Exactly solvable pieces for the mixed-spin (3/2, 1/2) Heisenberg model on the square-kagome lattice with centred octagons, J = (2/3, 1, 1, −1/3)

Spins 3/2 (A sites) and 1/2 (B and C sites) sit on the infinite square-kagome lattice with centred octagons. Its 2D cell has seven sites (A, B1, B2, C1 to C4), and C2(0,1) is C2 shifted by (0,1) cells. Each cell's 20 bonds form four symmetry classes:
class 1, J₁ = 2/3: B1–C1, B1–C2, B1–C3, B1–C4, B2–C1, B2–C2(0,1), B2–C3(1,0), B2–C4(1,1) (making a connected net)
class 2, J₂ = 1: C1–C2(0,1), C1–C3, C2–C4, C3–C4(0,1) (making squares)
class 3, J₃ = 1: A–B1, A–B1(1,0), A–B2, A–B2(0,−1) (spokes, making a connected net)
class 4, J₄ = −1/3: A–C1, A–C2, A–C3(1,0), A–C4(1,0) (spokes, making four-arm stars)
H = Σ J Sᵢ·Sⱼ counts each bond once, with ħ = 1. Bound the ground-state energy per site, e.

Decimal bounds are rounded outwards (lower ones down, upper ones up). Gaps and percentages come from the printed numbers.

Let cₖ be the mean of ⟨S·S⟩ over class k. The classes have 8/7, 4/7, 4/7 and 4/7 bonds per site, so e = (16/21)c₁ + (4/7)c₂ + (4/7)c₃ − (4/21)c₄. An operator inequality on a small piece, averaged over its symmetry copies, constrains c₁, c₂, c₃ and c₄ in any state. Minimizing e under such constraints gives a lower bound. A piece's sites are numbered as listed, and a sum of spins shares its letter with its quantum number.

Single bonds allow −3/4 ≤ c₁, c₂ ≤ 1/4 for spins 1/2 and 1/2 and −5/4 ≤ c₃, c₄ ≤ 3/4 for spins 1/2 and 3/2, so e ≥ −13/7, with the optimum c = (−3/4, −3/4, −5/4, 3/4).

Stars.
(a) On the three-arm star {B1, C1, A, A(−1,0)}, K = S₂+S₃+S₄ and T = S₁+K give S₁·K = (1/2)T(T+1) − (1/2)K(K+1) − 3/8, with minimum −9/4 at (K, T) = (7/2, 3) (next −7/4 at (5/2, 2), then −5/4 at (3/2, 1)). Its bonds 1–2 (class 1) and 1–3, 1–4 (class 3) give c₁ + 2c₃ ≥ −9/4, which the last optimum's −13/4 violates.
(b) On the three-arm star {C1, B1, C3, C2(0,1)}, K = S₂+S₃+S₄ and T = S₁+K give S₁·K = (1/2)T(T+1) − (1/2)K(K+1) − 3/8, with minimum −5/4 at (K, T) = (3/2, 1) (next −3/4 at (1/2, 0), then 1/4 at (1/2, 1)). Its bonds 1–2 (class 1) and 1–3, 1–4 (class 2) give c₁ + 2c₂ ≥ −5/4, which the last optimum's −9/4 violates.
(c) On the four-arm star {B1, C1, C2, A, A(−1,0)}, K = S₂+S₃+S₄+S₅ and T = S₁+K give S₁·K = (1/2)T(T+1) − (1/2)K(K+1) − 3/8, with minimum −5/2 at (K, T) = (4, 7/2) (next −2 at (3, 5/2), then −3/2 at (2, 3/2)). Its bonds 1–2, 1–3 (class 1) and 1–4, 1–5 (class 3) give 2c₁ + 2c₃ ≥ −5/2, which the last optimum's −4 violates.
By c₄ ≤ 3/4, (a), (b) and (c), e = (4/21)(−c₄) + (2/21)(c₁ + 2c₃) + (2/7)(c₁ + 2c₂) + (4/21)(2c₁ + 2c₃) ≥ −1/7 − 3/14 − 5/14 − 10/21 = −25/21, now at c = (−1/4, −1/2, −1, 3/4).

Simplices.
(d) On the triangle {B1, C1, C3}, T = S₁+S₂+S₃ gives S₁·S₂ + S₁·S₃ + S₂·S₃ = (1/2)T(T+1) − 9/8, with minimum −3/4 at T = 1/2 (next 3/4 at 3/2). Its bonds 1–2, 1–3 (class 1) and 2–3 (class 2) give 2c₁ + c₂ ≥ −3/4, which the last optimum's −1 violates.
The new optimum also rests on pieces of an earlier kind.
(e) On the two-arm star {B1, A, A(−1,0)}, K = S₂+S₃ and T = S₁+K give S₁·K = (1/2)T(T+1) − (1/2)K(K+1) − 3/8, with minimum −2 at (K, T) = (3, 5/2) (next −3/2 at (2, 3/2), then −1 at (1, 1/2)). Its two bonds of class 3 give 2c₃ ≥ −2, which the last optimum's −2 just meets.
(f) On the two-arm star {C1, C3, C2(0,1)}, K = S₂+S₃ and T = S₁+K give S₁·K = (1/2)T(T+1) − (1/2)K(K+1) − 3/8, with minimum −1 at (K, T) = (1, 1/2) (next 0 at (0, 1/2), then 1/2 at (1, 3/2)). Its two bonds of class 2 give 2c₂ ≥ −1, which the last optimum's −1 just meets.
By c₄ ≤ 3/4, (e), (f) and (d), e = (4/21)(−c₄) + (2/7)(2c₃) + (2/21)(2c₂) + (8/21)(2c₁ + c₂) ≥ −1/7 − 4/7 − 2/21 − 2/7 = −23/21, now at c = (−1/8, −1/2, −1, 3/4).

Complete multipartite pieces gain nothing, as c = (−1/8, −1/2, −1, 3/4) still satisfies all 4 inequalities kept for these pieces, which aren't listed here.

Pieces with weighted inner bonds.
(g) On the braced square {C1, A, B1, B2}, K = S₃+S₄, L = S₂+K and T = S₁+L give −3S₁·L + S₂·K = −(3/2)T(T+1) + 2L(L+1) − (1/2)K(K+1) − 3/4, with minimum −13/4 at (K, L, T) = (1, 1/2, 1) and (1, 3/2, 2) (next −9/4 at (0, 3/2, 2) and (1, 5/2, 3)). Its bonds 1–3, 1–4 (class 1), 2–3, 2–4 (class 3) and 1–2 (class 4), counted with their weights, give −6c₁ + 2c₃ − 3c₄ ≥ −13/4, which the last optimum's −7/2 violates.
(h) On the bow tie {C1, B1, C3, B2, C2(0,1)}, K = S₂+S₃, L = S₄+S₅, M = K+L and T = S₁+M give 2S₁·M + S₄·S₅ + S₂·S₃ = T(T+1) − M(M+1) + (1/2)L(L+1) + (1/2)K(K+1) − 9/4, with minimum −5/2 at (K, L, M, T) = (0, 1, 1, 1/2) and (1, 1, 2, 3/2) (next −3/2 at (0, 0, 0, 1/2) and (1, 1, 1, 1/2)), up to swapping like groups of sites. Its bonds 1–2, 1–4, 2–3, 4–5 (class 1) and 1–3, 1–5 (class 2), counted with their weights, give 6c₁ + 4c₂ ≥ −5/2, which the last optimum's −11/4 violates.
(i) On the 7-site piece {B1, A, A(−1,0), C1, C3, C2, C4}, K = S₄+S₅, L = S₆+S₇, M = S₂+S₃+K+L and T = S₁+M give 2S₁·M + S₆·S₇ + S₄·S₅ = T(T+1) − M(M+1) + (1/2)L(L+1) + (1/2)K(K+1) − 9/4, with minimum −11/2 at (K, L, M, T) = (0, 0, 3, 5/2), (0, 1, 4, 7/2) and (1, 1, 5, 9/2) (next −9/2), up to swapping like groups of sites. Its bonds 1–4, 1–5, 1–6, 1–7 (class 1), 4–5, 6–7 (class 2) and 1–2, 1–3 (class 3), counted with their weights, give 8c₁ + 2c₂ + 4c₃ ≥ −11/2, which the last optimum's −6 violates.
By (f), (g), (h) and (i), e = (17/189)(2c₂) + (4/63)(−6c₁ + 2c₃ − 3c₄) + (8/189)(6c₁ + 4c₂) + (1/9)(8c₁ + 2c₂ + 4c₃) ≥ −17/189 − 13/63 − 20/189 − 11/18 = −383/378, now at c = (−1/12, −1/2, −23/24, 11/18).

Trial states give upper bounds.
Point the spins in a plane, with A at 0°, B1 at 180°, B2 at 180°, C1 at 60°, C2 at 300°, C3 at 300°, C4 at 60° in every cell. Then c₁ = (1/4)cos 120°, c₂ = (1/4)cos 120°, c₃ = (3/4)cos 180° and c₄ = (3/4)cos 60°, so e ≤ −2/3 < −0.6666.
Put B1 and B2 down and A, C1, C2, C3 and C4 up in every cell. Then 8 of 8, 0 of 4, 4 of 4 and 0 of 4 bonds are antiparallel, so c = (−1/4, 1/4, −3/4, 3/4) and e ≤ −13/21 < −0.6190.
On each antiparallel bond, with i up and j down, now apply exp(−2iθ SˣᵢSʸⱼ), and write s = sin θ, u = cos θ. These gates commute, and a partner of spin S shortens a site's mean spin by u^(2S). Summing 2S over a site's partners gives m = 4 (A), 10 (B1, B2) and 2 (C1, C2, C3, C4). With g = uᵐ⁻¹, a gated bond's ⟨S·S⟩ is multiplied by gᵢgⱼ + s(gᵢ + gⱼ), and any other's by u^(2S) for each partner that its ends don't share:
  c₁ = −(1/4)u¹⁰ − (1/4)su − (1/4)su⁹
  c₂ = (1/4)u²
  c₃ = −(3/4)u¹² − (3/4)su³ − (3/4)su⁹
  c₄ = (3/4)u²
At s = 0.16, c ≈ (−0.2947, 0.2436, −0.8641, 0.7308) and e ≤ −0.7183.
Or isolate the two-arm star {A, B1, B2} and the square {C1, C4(0,1), C3, C2(0,1)}, repeated in every cell. Rotation-averaged ground states make all other bonds vanish. On {A, B1, B2}, K = S₂+S₃ and T = S₁+K give S₁·K = (1/2)T(T+1) − (1/2)K(K+1) − 15/8, with minimum −5/2 at (K, T) = (1, 1/2). On {C1, C4(0,1), C3, C2(0,1)}, K = S₁+S₂, L = S₃+S₄ and T = K+L give K·L = (1/2)T(T+1) − (1/2)L(L+1) − (1/2)K(K+1), with minimum −2 at (K, L, T) = (1, 1, 0). So e ≤ (−5/2 − 2)/7 = −9/14 < −0.6428.

Each row keeps the pieces above it, except in the last column. Gaps run from the exact fractions above to the −0.7183 of the gated state, relative to its magnitude.
pieces added | inequalities kept for these pieces (the strongest for each left side) | e ≥ | gap | e ≥ from these and single bonds
single bonds | 8 | −1.8572 | 159% | −1.8572
stars | 24 | −1.1905 | 66% | −1.1905
simplices | 2 | −1.0953 | 52% | −1.2858
complete multipartite pieces | 4 | −1.0953 | 52% | −1.4286
pieces with weighted inner bonds | 111 | −1.0133 | 41% | −1.0135
The last column also rests on:
  2c₁ + 2c₃ ≥ −3, from equal weights on the square {B1, B2, C1, A} (opposite corners first)
  4c₂ ≥ −2, from equal weights on the square {C1, C4(0,1), C3, C2(0,1)} (opposite corners first)
  3c₁ + 4c₂ ≥ −9/4, from weights 2 (1–2, 1–3, 1–4) and 1 (3–4) on the tailed triangle {C1, C2(0,1), B1, C3}
  4c₁ + c₂ + 4c₃ ≥ −19/4, from weights 2 (1–2, 1–3, 1–4, 1–5) and 1 (4–5) on the 5-site piece {B1, A, A(−1,0), C1, C3}
  for simplices, e = (4/21)c₂ + (4/7)c₃ + (4/21)(−c₄) + (8/21)(2c₁ + c₂) ≥ −1/7 − 5/7 − 1/7 − 2/7 = −9/7
  for complete multipartite pieces, e = (4/21)c₁ + (4/21)(−c₄) + (2/7)(2c₁ + 2c₃) + (1/7)(4c₂) ≥ −1/7 − 1/7 − 6/7 − 2/7 = −10/7
  for pieces with weighted inner bonds, e = (8/91)(3c₁ + 4c₂) + (4/63)(−6c₁ + 2c₃ − 3c₄) + (2/819)(4c₁ + c₂ + 4c₃) + (89/819)(8c₁ + 2c₂ + 4c₃) ≥ −18/91 − 13/63 − 19/1638 − 979/1638 = −830/819
Of the inequalities kept in all rows together, 128 aren't printed above, as no bound in the table needs them.

So −1.0133 ≤ e ≤ −0.7183. The gated state leaves slack 1.4872 in (f), 1.0976 in (g), 1.7062 in (h) and 0.1732 in (i). Multiplied by 17/189, 4/63, 8/189 and 1/9, that is 45%, 24%, 24% and 7% of the gap of 0.2950. With e ≤ −0.7183, single bonds and the lettered inequalities force −0.446 ≤ c₁ ≤ 0.191; c₂ ≥ −0.500; −1.000 ≤ c₃ ≤ −0.395; c₄ ≥ −0.979.

Varying J₁ alone also uses:
  −4c₁ + c₃ − 4c₄ ≥ −13/4, from weights 1 (2–3) and −4 (1–2, 1–3) on the triangle {C1, B1, A}
  8c₁ + 2c₂ ≥ −5/2, from weights 2 (1–2, 1–3, 1–4, 1–5) and 1 (2–3, 4–5) on the bow tie {B1, C1, C3, C2, C4}
The bound is then a broken line:
J₁ | optimal c | e ≥
0 to 4/9 | (−1/16, −1/2, −1, 13/24) | −121/126 − (1/14)J₁
4/9 to 65/72 | (−1/12, −1/2, −23/24, 11/18) | −359/378 − (2/21)J₁
65/72 to 37/32 | (−33/292, −133/292, −269/292, 203/292) | −1409/1533 − (66/511)J₁
37/32 to 11/8 | (−13/84, −11/28, −73/84, 3/4) | −127/147 − (26/147)J₁
11/8 to 2 | (−1/4, −1/4, −3/4, 3/4) | −5/7 − (2/7)J₁